Quantum bond vibrations in chrysene, C₁₈H₁₂

In a Su–Schrieffer–Heeger model without Coulomb terms, 18 π electrons in all, each of spin ½, move on 18 carbon atoms, bonded along 1–2–3–4–5–6–1, 4–10–11–12–13–14–15–16–17–18–9–10, 5–7–8–9, 13–18. The one-electron matrix h has −t on each of the 21 bonds, and each t is the coordinate of its own untruncated oscillator, with the potential (t − 1)²/κ and the quantum ω. In units of an unstrained bond's hopping, κ = 0.8 and ω = 0.1. Enclose the ground energy E, counted from the free oscillators' zero-point energy.

Bounds are rounded outwards (lower ones down, upper ones up), and both terms of a bond's energy are rounded so as to lower it. The tables' gaps come from the printed numbers.

At t = 1, det(x + h) = (x⁹ − x⁸ − 10x⁷ + 8x⁶ + 32x⁵ − 21x⁴ − 39x³ + 22x² + 15x − 8)(x⁹ + x⁸ − 10x⁷ − 8x⁶ + 32x⁵ + 21x⁴ − 39x³ − 22x² + 15x + 8). The occupied Hückel levels are −2.499, −2.167, −1.701, −1.540, −1.286, −1.216, −0.875, −0.792, −0.520, which give −25.192. A Lewis structure that doubles 1–6, 2–3, 4–5, 7–8, 9–18, 10–11, 12–13, 14–15, 16–17, at t = 1.8, gives E ≤ −9·2.8 = −25.2.

At any geometry the electrons' energy is at least −tr|X|, with X = h − μ, and tr|X| ≤ tr(A + XA⁻¹X)/2 for every matrix A > 0. That is quadratic in the t's, so H lies above a set of softened harmonic oscillators. For μ = 0 and a diagonal A, each atom adds −A/2. A bond gains −ct², with c the mean of 1/A on its two atoms, and its ground energy is −c/(1 − κc) + (ω/2)(√(1 − κc) − 1).
A = 2.3, as in McClelland's bound, gives E ≥ −18·1.15 − 21(0.6667 + 0.0097) = −34.9044. Better, take A = 2.2 on the twelve atoms with two bonds and 2.6 on the six atoms with three bonds:
eight bonds of type 2–2: c = 5/11, 1 − κc = 7/11, energy −0.7143 − 0.0102
eight bonds of type 2–3: c = 60/143, 1 − κc = 95/143, energy −0.6316 − 0.0093
five bonds of type 3–3: c = 5/13, 1 − κc = 9/13, energy −0.5556 − 0.0084
So E ≥ −(12·2.2 + 6·2.6)/2 − 8·0.7245 − 8·0.6409 − 5·0.564 = −34.7432.

From above, relaxing the bonds to t = 1 + κp, with p the bond order, moves the levels to −3.62, −3.20, −2.57, −2.32, −1.90, −1.77, −1.37, −1.18, −0.88, at an elastic cost of 6.221. From the unrounded levels, that determinant gives E ≤ −31.388, and mixing in states with one phonon and one electron–hole pair gives E ≤ −31.458 (20 ms). The unrounded levels' HOMO–LUMO gap goes from 1.040 to 1.756. The tables give upper minus lower bound relative to the upper bound's gain over Hückel, here 6.266. The choice A = |X|, with μ at the Fermi level, makes the inequality exact at one geometry. At the relaxed one its diagonal is 2.03, 2.03, 1.98, 2.28, 2.31, 1.97, 1.96, 1.99, 2.25, 2.25, 1.99, 1.96, 2.31, 1.97, 2.03, 2.03, 1.98, 2.28. The first two rows are worked above, and each later bound is a separate certificate with a full matrix A.
A | E ≥ | gap
a number | −34.9044 | 55%
by number of bonds | −34.7432 | 52%
|X| with every t ≈ 1.48 | −31.790 | 5.3%
|X| at the relaxed geometry | −31.669 | 3.4%
optimized (10 ms) | −31.667 | 3.3%

At the relaxed geometry the comparison potential touches the true one and is convex, so for classical nuclei that geometry is the global minimum (to 10⁻⁶ in energy). The optimized A leaves frequencies of 0.65 to 0.83 times ω. Against the determinant it loses 0.279, 0.85% of that in the potential's minimum and 99.15% in zero-point energy, while the phonon admixture gains 0.070. Uncertified:
bonds | Hückel p | relaxed t | mean t in the lower bound
1–2, 15–16 | 0.62 | 1.47 | 1.47
1–6, 14–15 | 0.71 | 1.59 | 1.58
2–3, 16–17 | 0.71 | 1.58 | 1.58
3–4, 17–18 | 0.58 | 1.45 | 1.45
4–5, 13–18 | 0.54 | 1.45 | 1.45
4–10, 9–18 | 0.48 | 1.37 | 1.36
5–6, 13–14 | 0.57 | 1.45 | 1.44
5–7, 12–13 | 0.52 | 1.39 | 1.39
7–8, 11–12 | 0.75 | 1.63 | 1.62
8–9, 10–11 | 0.54 | 1.40 | 1.40
9–10 | 0.57 | 1.50 | 1.48

one change | range of relaxed t | E ≥, relaxed A | E ≥, optimized A | E ≤ | gap
ω = 0.03 | as above | −31.473 | −31.472 | −31.409 | 1.0%
ω = 0.3 | as above | −32.230 | −32.209 | −31.581 | 9.8%
ω = 0.5 | as above | −32.790 | −32.735 | −31.686 | 16%
ω = 1 | as above | −34.192 | −33.993 | −31.899 | 31%
κ = 0.1 | 1.05 to 1.08 | −26.009 | −26.009 | −25.976 | 4.2%
κ = 0.2 | 1.09 to 1.15 | −26.822 | −26.822 | −26.760 | 4.0%
κ = 0.3 | 1.14 to 1.23 | −27.633 | −27.633 | −27.543 | 3.8%
κ = 1.2 | 1.53 to 1.97 | −34.886 | −34.882 | −34.596 | 3.0%
κ = 1.5 | 1.65 to 2.23 | −37.297 | −37.292 | −36.955 | 2.9%